A lower bound from overlapping impurity models for a heptagonal bipyramid in the Hubbard model

The nine sites have one orbital each, and the 21 bonds are 1–2–…–8, 1–7, 1–8, 1–9, 2–8, 2–9, 3–8, 3–9, 4–8, 4–9, 5–8, 5–9, 6–8, 6–9 and 7–9. The Hamiltonian is H = −t Σ hᵢⱼ + U Σ nᵢ↑nᵢ↓, where hᵢⱼ = Σσ (c†ᵢσ cⱼσ + h.c.) hops along a bond. Here t = 1 and U = 4, so energies are in units of t.

We bound E₀, the lowest energy of this finite lattice model with eight electrons, by writing H as small impurity models plus free electrons.

Bounds are rounded outwards (lower ones down, upper ones up). Gaps and their percentages come from the printed numbers.

The one-electron levels are −4.873, −1.247 (twice), 0, 0.445 (twice), 1.802 (twice) and 2.873, so eight free electrons close a shell below a gap of 0.445. The best determinant found, which breaks spin symmetry with |n↑ − n↓| up to 0.70, gives −8.580 and a Lanczos vector of spin 0 over 15,876 determinants gives E₀ ≤ −9.642. The difference, 1.062, serves as the correlation energy.

Let P be the spin-summed density matrix of free electrons at a temperature τ. For τ = 0.1, the best of seven tried for single sites, the chemical potential is 0.18 and the occupations, each rounded from its full value, are over 1.99 (×3), 1.73, 0.14 (×2) and under 0.01 (×3). In P, site i is tied to just one other orbital, its bath fᵢ ∝ Σ Pᵢⱼcⱼ over j ≠ i. Since 4n↑n↓ = 2(n − 1)² + 2(n − 1), we take from H, for each site, the two-orbital piece 2(nᵢ − 1)² − vΣσ(c†ᵢσfᵢσ + h.c.) + a(nᵢ − 1) + b(Σσ f†ᵢσfᵢσ − 1), with fᵢ normalized. What remains has no interaction, and the lowest energies of all the parts add up to a lower bound, although the fᵢ overlap. A piece's lowest energy is taken over all electron numbers. Below, fᵢ is row i of 100P, rounded and without its smallest entries, for the first of the equivalent sites; v, a and b are tuned; and the slack is the piece's mean in the symmetry-averaged trial state less its bound.

sites | fᵢ ∝ | v | a | b | energy ≥ | slack
1, 2, 3, 4, 5, 6, 7 | 53c₂ + 53c₇ − 31c₄ − 31c₅ + 26c₈ + 26c₉ | 0.36 | 0.68 | −0.23 | −0.2739 | 0.191
8, 9 | −49c₉ + 26c₁ + 26c₂ + 26c₃ + 26c₄ + 26c₅ + 26c₆ + 26c₇ | 0.8 | 1.36 | 0.54 | −0.9441 | 0.107

The 9 pieces add up to at least −3.8055. H's one-body matrix less theirs has eigenvalues e = −4.634, −0.613, −0.611 (twice), −0.610 (twice), −0.602 and 0.671 (twice), and the remainder is Σ e(n − 1) over those orbitals, plus (U/2)(8 − 9) = −2. With 8 electrons Σ e(n − 1) is at least −5.989, so E₀ ≥ −2 − 5.989 − 3.8055 = −11.7945. The 9 pieces' slacks add up to 1.551, which is 72% of the 2.1525 between this and the upper bound. The pieces take so much hopping that the gap at the Fermi level shrinks from 0.445 to almost nothing in the remainder.

With P unrounded, τ sets how far the baths reach. A piece can also be a bond with its baths (orthogonalized to it and each other), any one-body terms and tuned shares of U. Each bound is found and verified in about 0.08 s for sites and 0.3 s for bonds, and gaps are shares of the correlation energy.

τ | neighbours' share of Σ Pᵢⱼ², i ≠ j | E₀ ≥ from 9 sites | gap | E₀ ≥ from 21 bonds | gap
0.1 | 76% | −11.787 | 202% | −11.430 | 168%
0.2 | 82% | −11.855 | 208% | −11.370 | 163%
0.3 | 84% | −11.929 | 215% | −11.388 | 164%
0.5 | 88% | −11.899 | 213% | −11.289 | 155%
0.7 | 91% | −11.906 | 213% | −11.205 | 147%
1 | 95% | −12.032 | 225% | −11.142 | 141%
2 | 99% | −12.073 | 229% | −11.089 | 136%

At τ = 2, the 56 connected triples with their baths (up to six orbitals, 20 s) give E₀ ≥ −10.285, a gap of 61%. Without baths, the bounds and gaps are −14.416 (450%) for sites, −13.650 (377%) for bonds, −12.504 (269%) for triples and −11.939 (216%) for connected sets of four. At best, −10.285 ≤ E₀ ≤ −9.642. At other U, the best of those temperatures give:

U | best determinant | E₀ ≤ | τ | E₀ ≥ from sites | gap | τ | E₀ ≥ from bonds | gap
0.5 | −13.7717 | −13.7965 | 0.1 | −13.9018 | 425% | 0.1 | −13.8678 | 288%
1 | −12.812 | −12.911 | 0.1 | −13.216 | 308% | 0.1 | −13.126 | 217%
2 | −11.136 | −11.522 | 0.1 | −12.413 | 231% | 0.1 | −12.222 | 181%
8 | −6.125 | −7.578 | 0.7 | −10.636 | 210% | 2 | −9.284 | 117%